Bounds on the strength of the ³B₂ → ³A₁ line of triplet m-xylylene

m-Xylylene, C₈H₈, is the planar ring C(CH₂)–CH–C(CH₂)–CH–CH–CH, numbered 1 to 6 in that order, with C7 on C1 and C8 on C3. The ring atoms lie on a circle in the yz plane, with z pointing from its centre to C2 and numbers increasing from +z towards +y, and outside bonds are radial (120° angles within substituents). Its bonds, and their symmetric copies, are C1–C2 = 1.42, C3–C4 = 1.43, C4–C5 = 1.39, C1–C7 = 1.41 and C–H = 1.09 Å. Ĥ is the Coulomb Hamiltonian of 8 π electrons (48 more are frozen) in 8 orbitals: π₁² π₂² π₃² π₄¹ π₅¹ of Hartree–Fock (ROHF) in cc-pVDZ, and the 3 virtual π combinations closest to the STO-3G space. Its rounded integrals define a finite-basis problem, not the continuum one. Energies are in mEh, with totals counted from E(ROHF) = −307.548 Eh. The spin-averaged Fock levels are π₁ −507, π₂ −373 (24% each on C1 and C3), π₃ −352 (35% on C5), π₄ −103 (42% each on C7 and C8), π₅ −101 (37% each on C7 and C8), π₆ 264 (37% on C5), π₇ 297 (26% each on C1 and C3) and π₈ 481 (18% each on C1 and C3). Percentages are uncertified weights of orbitals on atoms and, below, of vectors in excitations i → a of the ROHF determinant (only the largest are listed). The active orbitals are then relaxed to minimize the mean energy of the two states below (CASSCF), and keep their names.

ψ₀ is the lowest of 1192 ³B₂ states and ψ₁ the lowest of 1160 ³A₁ states (in C₂v), ω above it. Bound T = |⟨ψ₁|Σy|ψ₀⟩|, with the sum over electrons, in bohr, and this component's oscillator strength f = ⅔ωT² (ω in Eh), given sharp floors under the next level of each symmetry. The trial pairs φ₀, φ₁ start from the determinant with ROHF's occupations and its best combination of single excitations (rank 0/1), and are improved by the Ritz method in their Krylov spaces. Bounds are rounded outwards. Widths are taken from the printed bounds; other table entries, intermediate steps and diagnostics use unrounded values.

As an exception, the bounds on f come from the printed ones on T and ω. The sines s₀ and s₁ and the margin e are rounded up.

ψ₁ is 25% π₃ → π₅, 20% π₅ → π₆ and 8.0% π₂ → π₆. The second levels, rounded down and proved by untimed Cholesky factorizations, are β = 36 for ³B₂ (17% π₂ → π₅) and 60 for ³A₁ (28% π₂ → π₄). Filling the highest eigenvalues of y in these orbitals, 4.71, 2.36, 2.32, 0 and 0, with 8 electrons gives ‖Σy‖ ≤ 18.8.

A trial state with mean energy E and spread σ is within an angle tan θ ≤ σ/(β − E) of its target; call the resulting sines s₀ and s₁. Let t = |⟨φ₁|Σy|φ₀⟩|, and let Δ_j = √(‖Σy φ_j‖² − t²) be the size of whatever else the operator makes of φ_j. Splitting each ψ along and across its φ, Cauchy–Schwarz puts T within e = s₁Δ₀ + s₀Δ₁ + s₀s₁‖Σy‖ of t cos θ₀ cos θ₁.

At Krylov 24, tan θ₀ ≤ 0.004461/(36 + 91.6102) and tan θ₁ ≤ 0.3770/(60 − 26.2467), so s₀ = 3.50×10⁻⁵ and s₁ = 0.0112. There t = 0.1392, Δ₀ = 2.75 (20% π₄ → π₇ and 20% π₂ → π₄) and Δ₁ = 2.55 (13% π₃ → π₄ and 9.7% π₂ π₃ → π₄ π₅). So e = 0.0112×2.75 + 3.50×10⁻⁵×2.55 + 3.50×10⁻⁵×0.0112×18.8 ≈ 0.0309, and T lies between 0.9999×0.1392 − e and 0.1392 + e, in [0.108, 0.171]. Temple's corrections σ²/(β − E) are 1.56×10⁻⁷ and 0.00421, which put ω in [117.852, 117.857] about E₁ − E₀ = 117.8568.
trial pair | dimensions | ms | t | Δ₀ | Δ₁ | s₀ | s₁ | T | ω | f
rank 0/1 | 1/18 | 0.7 | 0.1612 | 3.53 | 3.58 | no bound, as E > β | – | – | – | –
Krylov 2 | 2/2 | 7 | 0.1437 | 3.04 | 3.11 | no bound, as E > β | – | – | – | –
Krylov 4 | 4/4 | 14 | 0.1238 | 2.66 | 2.65 | 0.369 | 0.905 | [0, 9.8] | [14, 141] | [0, 9.1]
Krylov 6 | 6/6 | 21 | 0.1145 | 2.68 | 2.57 | 0.252 | 0.812 | [0, 6.8] | [62, 129] | [0, 4.0]
Krylov 8 | 8/8 | 27 | 0.1106 | 2.75 | 2.57 | 0.104 | 0.531 | [0, 2.9] | [106, 121] | [0, 0.68]
Krylov 12 | 12/12 | 41 | 0.1178 | 2.75 | 2.56 | 0.0142 | 0.233 | [0, 0.86] | [116.2, 118.3] | [0, 0.059]
Krylov 16 | 16/16 | 56 | 0.1358 | 2.75 | 2.55 | 0.00180 | 0.166 | [0, 0.61] | [116.98, 117.94] | [0, 0.030]
Krylov 24 | 24/24 | 84 | 0.1392 | 2.75 | 2.55 | 3.50×10⁻⁵ | 0.0112 | [0.108, 0.171] | [117.852, 117.857] | [0.0009, 0.0023]

At Krylov 24, 99.7% of e comes from the upper state's angle alone; the upper state is 34 below its β, and the lower one 128. T's interval, of first order in the errors, is 45% of its middle wide, while ω's, of second order, is 0.0042%. This space has no diffuse or outer correlating orbitals, so the real line can lie far from the model's. The starting pair gives f = 0.00232, within 1% of the enclosure.